Bounds on the magnetization curve of the mixed-spin (1/2, 1) Heisenberg antiferromagnet on the two-sublattice square-octagon lattice, J = (1, 1/2)

Spins 1/2 (A sites) and 1 (B sites) sit on the infinite square-octagon lattice (4.8²). Its 2D cell has eight sites (A1 to A4, B1 to B4), and B3(0,−1) is B3 shifted by (0,−1) cells. Each cell's twelve bonds form two symmetry classes:
class 1, J₁ = 1: A1–B3, A1–B4, A2–B1, A2–B2, A3–B1, A3–B2, A4–B3, A4–B4 (making squares)
class 2, J₂ = 1/2: A1–B1, A2–B3(0,−1), A3–B4(−1,0), A4–B2(1,1) (making dimers)
H = Σ J Sᵢ·Sⱼ − h Σ Sᶻᵢ counts each bond once, with ħ = 1. Bound the ground-state energy per site e at every h ≥ 0, and the field h* at which all spins become polarized.

Decimal bounds and ranges are rounded outwards (lower ends down, upper ends up). Gaps come from the rounded bounds.

Let c₁, c₂ be the mean of ⟨S·S⟩ over each class, and m that of ⟨Sᶻ⟩, which by site letter is m = (1/2)m(A) + (1/2)m(B). Then e = c₁ + (1/4)c₂ − hm. A piece with total spin T has Tᶻ ≤ T, so any rising line under its levels, plotted against T, is an operator inequality in Tᶻ. Averaged over the piece's symmetry copies, it holds for these means in any state. S₁, S₂, … are a piece's spins as listed, and a sum of spins shares its letter with its quantum number.

The bond A1–B3 has levels −1, 1/2 at T = 1/2, 3/2, so c₁ ≥ max[−1, (3/2)m(A) + (3/2)m(B) − 7/4].
The bond A1–B1 likewise gives c₂ ≥ max[−1, (3/2)m(A) + (3/2)m(B) − 7/4].
(a) On the square {A1, A4, B3, B4} (opposite corners first), K = S₁+S₂, L = S₃+S₄ and T = K+L give K·L = (1/2)T(T+1) − (1/2)L(L+1) − (1/2)K(K+1). Its lowest level for each T is −2, −3, −1, 2 at T = 0, 1, 2, 3, and Tᶻ averages to 2m(A) + 2m(B). So
  4c₁ ≥ max[−3, 4m(A) + 4m(B) − 5, 6m(A) + 6m(B) − 7].
(b) On the three-arm star {A1, B1, B3, B4}, K = S₂+S₃+S₄ and T = S₁+K give S₁·K = (1/2)T(T+1) − (1/2)K(K+1) − 3/8. Its lowest level for each T is −1, −3/2, −2, 3/2 at T = 1/2, 3/2, 5/2, 7/2, and Tᶻ averages to m(A) + 3m(B). So
  2c₁ + c₂ ≥ max[−2, (7/2)m(A) + (21/2)m(B) − 43/4].

Minimizing e under these, with c₁ ≤ 1/2, c₂ ≤ 1/2, |m(A)| ≤ 1/2 and |m(B)| ≤ 1, gives a broken line:
h | optimal c₁, c₂ | optimal m(A), m(B) | e ≥
0 to 1 | −3/4, −1/2 | −1/2, 1 | −7/8 − (1/4)h
1 to 11/4 | −17/28, −11/14 | −2/7, 13/14 | −45/56 − (9/28)h
11/4 to 15/4 | −1/4, −1/4 | 1/14, 13/14 | −5/16 − (1/2)h
above 15/4 | 1/2, 1/2 | 1/2, 1 | 5/8 − (3/4)h
As e is concave in h, and its slope is at least −3/4, only the corners need proof, each by a positive combination of the inequalities:
  h = 0: e = (1/2)c₁ + (1/4)(2c₁ + c₂) ≥ −3/8 − 1/2 = −7/8
  h = 1: e = (1/2)(c₁ − m(A) − m(B)) + (1/4)(2c₁ + c₂) ≥ −5/8 − 1/2 = −9/8
  h = 11/4: e = (1/8)(2c₂ − 3m(A) − 3m(B)) + (c₁ − m(A) − m(B)) ≥ −7/16 − 5/4 = −27/16
  h = 15/4: e = (1/2)(2c₁ − 3m(A) − 3m(B)) + (1/8)(2c₂ − 3m(A) − 3m(B)) ≥ −7/4 − 7/16 = −35/16

Trial states give upper bounds. In the cone state the spins have azimuth 0° at A1, 0° at A2, 0° at A3, 0° at A4, 180° at B1, 180° at B2, 180° at B3, 180° at B4 in every cell, and one polar angle θ. So e ≤ −(5/8) sin²θ + (5/8) cos²θ − (3/4)h cos θ, which is least at cos θ = (3/10)h, up to 1.
State 1 has A1, A2, A3 and A4 down and the rest up: c₁ = −1/2, c₂ = −1/2 and m = 1/4, so e ≤ −5/8 − (1/4)h.
State 2 has all spins up: c₁ = 1/2, c₂ = 1/2 and m = 3/4, so e ≤ 5/8 − (3/4)h.

The pieces are added one at a time below. Gaps are relative to 0.625, the size of the trial energy at h = 0. The last column is what the inequalities allow once e is at most the trial energy, before that is rounded.
h | e ≥ from bonds | with (a) | with (b) | e ≤ | gap | m over its saturated value
0 | −1.250 | −1.000 | −0.875 | −0.625 (state 1) | 40% | ≤ 0.52
1 | −1.500 | −1.250 | −1.125 | −0.875 (state 1) | 40% | ≤ 0.62
2 | −1.750 | −1.500 | −1.447 | −1.125 (state 1) | 52% | 0.16 to 0.81
3 | −2.000 | −1.813 | −1.813 | −1.637 (cone) | 28% | 0.34 to 0.98

Above h = 15/4 the lower bound equals the polarized state's energy, so h* ≤ 15/4 = 3.75. The cone is lower than that state up to h = 10/3. Small tilts εu, with u = 2, 2, 2, 2, −1, −1, −1, −1 on A1, A2, A3, A4, B1, B2, B3, B4, do better. As Σ(uᵢ − uⱼ)² is 72 and 36 by class, they change a cell's energy by ε²/2 times hΣSᵢuᵢ² − ΣJSᵢSⱼ(uᵢ − uⱼ)² = 12h − 45, which is negative for h < 15/4. So h* = 15/4 exactly.